Error bounds on the dipole moment μ_y of HOS⁻

HOS⁻ lies in the yz plane, with z pointing from O to S and H on the +y side. It has O–H = 0.96 Å, O–S = 1.82 Å and ∠HOS = 100°. Ĥ is the Coulomb Hamiltonian of 14 electrons (12 more are frozen) in 9 orbitals: 6a′² 7a′² 8a′² 2a″² 9a′² 10a′² 3a″² of Hartree–Fock (RHF) in aug-cc-pVDZ, and the 2 virtual combinations closest to the STO-3G space. Its rounded integrals define a finite-basis problem, not the continuum one. Energies are in mEh, with totals counted from E(RHF) = −472.968 Eh. The Fock levels are 6a′ −1106 (77% on O), 7a′ −620 (81% on S), 8a′ −427 (71% on O), 2a″ −306 (90% on O), 9a′ −285 (63% on O), 10a′ −104 (96% on S), 3a″ −91 (89% on S), 11a′ 492 (69% on S) and 12a′ 793 (60% on H). Percentages are uncertified weights of orbitals on atoms and, below, of vectors in excitations i → a of the RHF determinant (only the largest are listed).

ψ is the lowest of 302 ¹A′ states (in Cs), and A is the dipole moment μ_y, Σqy over all charges q, about the centre of nuclear charge (in D). Operators are projected on these states. Atomic orbitals are the valence STO-3G functions, projected on the active orbitals and Löwdin-orthogonalized. Enclose ⟨A⟩ in ψ from the means E, a and standard deviations σ, Δ of Ĥ, A in trial states φ: Ritz vectors in the Hartree–Fock determinant's Krylov spaces. A sharp floor under the second level may be used. Bounds are rounded outwards. Widths are taken from the printed bounds; other table entries, intermediate steps and diagnostics use unrounded values.

As an exception, ratios quoted in the text come from the printed numbers. Bounds on sin θ are rounded up, and the worst-case cos θ down.

The one-electron matrix of A has the rounded eigenvalues −5.05, −2.66, −1.21, 0.03, 0.05, 0.15, 0.2, 1.94, 2.96, and the frozen electrons add 2.18. Filling the unrounded ones from either end with 7 pairs gives A₋ = −14.8 ≤ A ≤ A₊ = 10.5. Shell by shell, RHF gives 2.1786 (frozen electrons) − 2×0.5505 (6a′) + 2×0.0331 (7a′) − 2×0.3812 (8a′) + 2×0.0338 (2a″) + 2×0.2777 (9a′) + 2×0.0865 (10a′) + 2×0.1441 (3a″) ≈ 1.47. The determinant's Δ² = 2×2.15² (8a′ → 12a′) + 2×0.531² (7a′ → 12a′) + 2×0.430² (6a′ → 12a′) + 2×0.356² (8a′ → 11a′) + 2×0.348² (10a′ → 11a′) + 2×0.247² (10a′ → 12a′) + … ≈ 3.30², and its σ² = 297² is 18% 8a′² → 12a′², 17% 9a′² → 11a′² and 9.0% 8a′ 9a′ → 11a′ 12a′. The second ¹A′ level (95% 10a′ → 11a′), rounded down, is β = 194. A verified Cholesky factorization of Ĥ − β plus a rank-one term proves that only ψ lies below it (this step needs the whole matrix, and is not timed below).

Write ψ = φ cos θ + χ sin θ, with χ ⊥ φ. Any admixture of levels above β adds to the spread of φ's energy, so (Temple, Eckart) tan θ ≤ σ/(β − E), which for Krylov 2 is 102.7/(194 + 46.1): at worst, sin θ = 0.3933 and cos θ = 0.9194. If B ⪰ 0 has mean b in φ, Cauchy–Schwarz gives ⟨B⟩ ≥ ⟨ψ|B|φ⟩²/b ≥ (b cos θ − Δ sin θ)²/b for a positive bracket (Weinhold). Here a = 1.43 and Δ = 3.043. For B = A + 14.8 the bracket is 16.23×0.9194 − 3.043×0.3933 = 13.73, so ⟨A⟩ ≥ −14.8 + 13.73²/16.23 ≈ −3.2. For B = 10.5 − A the bracket is 9.07×0.9194 − 3.043×0.3933 = 7.14, so ⟨A⟩ ≤ 10.5 − 7.14²/9.07 ≈ 4.9.

The same steps for each trial state, with the milliseconds taken to find it, give:
φ | dimension | ms | E | σ | a | Δ | sin θ ≤ | lower | upper
RHF | 1 | <0.1 | 0.0 | 297 | 1.47 | 3.30 | 0.838 | −12.5 | 10.0
Krylov 2 | 2 | 0.4 | −46.1 | 103 | 1.43 | 3.04 | 0.394 | −3.2 | 4.9
Krylov 4 | 4 | 0.7 | −51.9 | 26.5 | 1.39 | 3.02 | 0.108 | 0.5 | 2.2
Krylov 6 | 6 | 0.9 | −52.3 | 6.71 | 1.38 | 3.04 | 0.0273 | 1.20 | 1.56
Krylov 8 | 8 | 1 | −52.4 | 1.95 | 1.387 | 3.03 | 0.00794 | 1.337 | 1.436
Krylov 12 | 12 | 2 | −52.4 | 0.262 | 1.390 | 3.03 | 0.00107 | 1.383 | 1.397
Krylov 16 | 16 | 2 | −52.4 | 0.0398 | 1.3897 | 3.03 | 0.000162 | 1.3887 | 1.3907

The RHF value, 1.46548, is first excluded by Krylov 8, and Krylov 16 proves that correlation in this space lowers ⟨A⟩ by 0.0747 to 0.0768 D. ⟨A⟩ is positive, as Krylov 4 is the first to prove. The width at Krylov 16 is 2.6% of 0.0757, the distance from RHF's 1.4655 to the uncertified true 1.3898.

Diagonalization (uncertified) gives E₀ = −52.37 and ⟨A⟩ = 1.38981, and locates the slack. For some of the trial states, the table compares the bound on sin θ that an exact E₀ would allow with the true value, and then shows what the error χ is made of and how much it changes ⟨A⟩:
φ | E − E₀ | Eckart's √((E − E₀)/(β − E₀)) | true sin θ | χ | unsigned cosine of χ and (A − a)φ | linear term, sin 2θ ⟨χ, Aφ⟩ | ⟨A⟩ − a
Krylov 2 | 6.3 | 0.16 | 0.075 | 76% doubles | 0.086 | −0.039 | −0.042
Krylov 4 | 0.47 | 0.044 | 0.024 | 52% singles | 0.037 | 0.0054 | 0.0045
Krylov 6 | 0.037 | 0.013 | 0.0075 | 84% singles | 0.24 | 0.011 | 0.011
Krylov 8 | 0.0032 | 0.0036 | 0.0023 | 78% singles | 0.20 | 0.0029 | 0.0029
Krylov 12 | 0.00010 | 0.00065 | 0.00057 | 91% singles | 0.049 | 0.00017 | 0.00017

At Krylov 4, the bound on sin θ is 4.5 times the truth: it allows for an error only 246 above E₀, while the root-mean-square excitation is 1120.

With Krylov 16's sin θ ≤ 0.000162, other observables are bounded too:
observable | range | RHF | a | Δ | lower | upper
spatial extent, Σr² over the 14 active electrons, about the centre of nuclear charge (in a₀²) | [88.8, 120.4] | 102.4869 | 102.4174 | 4.94 | 102.4158 | 102.4191
valence s population of S, the number of electrons in that atomic orbital | [0, 2] | 1.9451 | 1.94728 | 0.225 | 1.94720 | 1.94736

Varying O–S, with new orbitals, Krylov 16 gives:
O–S | β − E | σ | sin θ ≤ | range | a | Δ | lower | upper
1.60 Å | 354 | 0.0115 | 3.25×10⁻⁵ | [−14.9, 10.6] | 1.43319 | 3.03 | 1.43299 | 1.43339
1.82 Å | 246 | 0.0398 | 0.000162 | [−14.8, 10.5] | 1.3897 | 3.03 | 1.3887 | 1.3907
2.10 Å | 159 | 0.122 | 0.000765 | [−14.8, 10.4] | 1.3857 | 3.04 | 1.3809 | 1.3904
2.50 Å | 95 | 0.151 | 0.00159 | [−14.8, 10.3] | 1.403 | 3.07 | 1.393 | 1.414
2.90 Å | 64 | 0.317 | 0.00493 | [−14.8, 10.3] | 1.370 | 3.11 | 1.338 | 1.401